Ground-state bootstrap of two planar rotors with ferromagnetic coupling

The angles φⱼ have period 2π, and nⱼ = −i ∂/∂φⱼ has no cut-off. H = n₁² + 0.5n₂² + V, with
  V = cos φ₁ − 4 cos φ₂ + 4 cos 2φ₁ − cos(φ₁ − φ₂) + 4 cos 2φ₂.
Bound the ground energy E₀ on both sides.

Bounds are rounded outwards (lower ones down, upper ones up). Gaps and growth factors come from the printed numbers.

The ground state is invariant under (φ₁, φ₂) → (−φ₁, −φ₂). For an angle θ, write i[H, θ] = 2κm with [θ, m] = i, and V′ = i[m, V]. The stationarity of m sin tθ is the recursion 2κt⟨m cos tθ m⟩ = ⟨V′ sin tθ⟩ − ½κt³⟨cos tθ⟩. For instance, at t = 1:
  θ = 2φ₁: κ = 4, m = 0.5n₁, V′ = −0.5 sin φ₁ − 4 sin 2φ₁ + 0.5 sin(φ₁ − φ₂)
    ⟨m cos θ m⟩ = (−8 − ⟨cos φ₁⟩ − 8⟨cos 2φ₁⟩ + ⟨cos(φ₁ + φ₂)⟩ + ⟨cos 3φ₁⟩ + 8⟨cos 4φ₁⟩ − ⟨cos(3φ₁ − φ₂)⟩)/32
  θ = φ₁: κ = 1, m = n₁, V′ = −sin φ₁ − 8 sin 2φ₁ + sin(φ₁ − φ₂)
    ⟨m cos θ m⟩ = −0.25 − 2.25⟨cos φ₁⟩ + 0.25⟨cos φ₂⟩ + 0.25⟨cos 2φ₁⟩ + 2⟨cos 3φ₁⟩ − 0.25⟨cos(2φ₁ − φ₂)⟩
  θ = φ₁ − φ₂: κ = 1.5, m = (2n₁ − n₂)/3, V′ = (−2 sin φ₁ − 4 sin φ₂ − 16 sin 2φ₁ + 3 sin(φ₁ − φ₂) + 8 sin 2φ₂)/3
    ⟨m cos θ m⟩ = (6 + 8⟨cos φ₁⟩ − 4⟨cos φ₂⟩ − 48⟨cos(φ₁ + φ₂)⟩ − 9⟨cos(φ₁ − φ₂)⟩ + 4⟨cos(2φ₁ − φ₂)⟩ − 8⟨cos(φ₁ − 2φ₂)⟩ + 32⟨cos(3φ₁ − φ₂)⟩ − 6⟨cos(2φ₁ − 2φ₂)⟩ + 16⟨cos(φ₁ − 3φ₂)⟩)/36

For a real periodic F, H is the local energy ε = (H exp F)/exp F plus a positive form in the operators ∂ⱼ − ∂ⱼF. Take
  F = −0.2 cos φ₁ + 1.1 cos φ₂ − 0.6 cos 2φ₁ + 0.1 cos(φ₁ − φ₂) − 0.9 cos 2φ₂
  ∂₁F = 0.2 sin φ₁ + 1.2 sin 2φ₁ − 0.1 sin(φ₁ − φ₂)
  ∂₂F = −1.1 sin φ₂ + 0.1 sin(φ₁ − φ₂) + 1.8 sin 2φ₂
  ε = −1.86 + 0.505 cos φ₁ − 2.44 cos φ₂ + 1.62 cos 2φ₁ + 0.21 cos(φ₁ + φ₂) − 0.85 cos(φ₁ − φ₂) + 2.5025 cos 2φ₂ + 0.24 cos 3φ₁ − 0.02 cos(2φ₁ − φ₂) + 0.055 cos(φ₁ − 2φ₂) − 0.99 cos 3φ₂ + 0.72 cos 4φ₁ − 0.12 cos(3φ₁ − φ₂) + 0.0075 cos(2φ₁ − 2φ₂) − 0.09 cos(φ₁ − 3φ₂) + 0.81 cos 4φ₂
A sum of squares proves ε ≥ −5.77, so E₀ ≥ −5.77.

At level L, an operator O combines products of up to L of V's exponentials, and of up to L − 1 with one nⱼ. Every state has ⟨O†O⟩ ≥ 0, and the ground state is stationary and has ⟨O†[H, O]⟩ ≥ 0 too. The least and greatest ⟨H⟩ that they allow bound E₀, by exactly checked semidefinite duals. The gap is from the lower bound to the best trial energy, relative to the zero-point energy, E₀ − min V ≈ 4.49.

L | operators | lower, from ⟨O†O⟩ alone | lower | upper | gap | seconds
1 | 13 | −5.54 | −5.39 | none | 0.088 | 0.1
2 | 59 | −5.018 | −5.0030 | −3.23 | 0.0019 | 2

Trial states give E₀ ≤ −4.989 (a product state) and E₀ ≤ −4.9946 (all |nⱼ| ≤ 15). With constraints left out at level 2:

restriction | lower | distance from the best trial energy grows by
no exponential multiplies an nⱼ | −5.070 | ×9.0
only multiples of one term's angle | −5.029 | ×4.1
⟨O†[H, O]⟩ ≥ 0 only at level 1, stationarity kept | −5.017 | ×2.7
no new operator uses 2φ₂ | −5.029 | ×4.1
no new operator uses φ₂ | −5.006 | ×1.4

The constraints bound other means too. The last two columns are uncertified.

mean of | certified at level 2, with ⟨H⟩ ≤ the trial energy | an optimum of ⟨O†O⟩ ≥ 0 at level 1 | product state
cos(φ₁ − φ₂) | [0.748, 0.787] | 0.65 | 0.78
cos φ₁ | [−0.064, −0.047] | −0.060 | −0.055
cos φ₂ | [0.267, 0.280] | 0.29 | 0.27
cos 2φ₁ | [−0.654, −0.638] | −0.67 | −0.65
cos 2φ₂ | [−0.625, −0.603] | −0.62 | −0.62
n₁² | [1.109, 1.173] | 0.84 | 1.16
n₁n₂ | [−0.060, −0.033] | 0.0065 | 0 within 10⁻⁴
n₂² | [1.610, 1.695] | 1.28 | 1.68

The harmonic approximation min V + ½Σω, with min V ≈ −9.487 and ω ≈ 4.01, 5.83, gives −4.567, which is provably too high.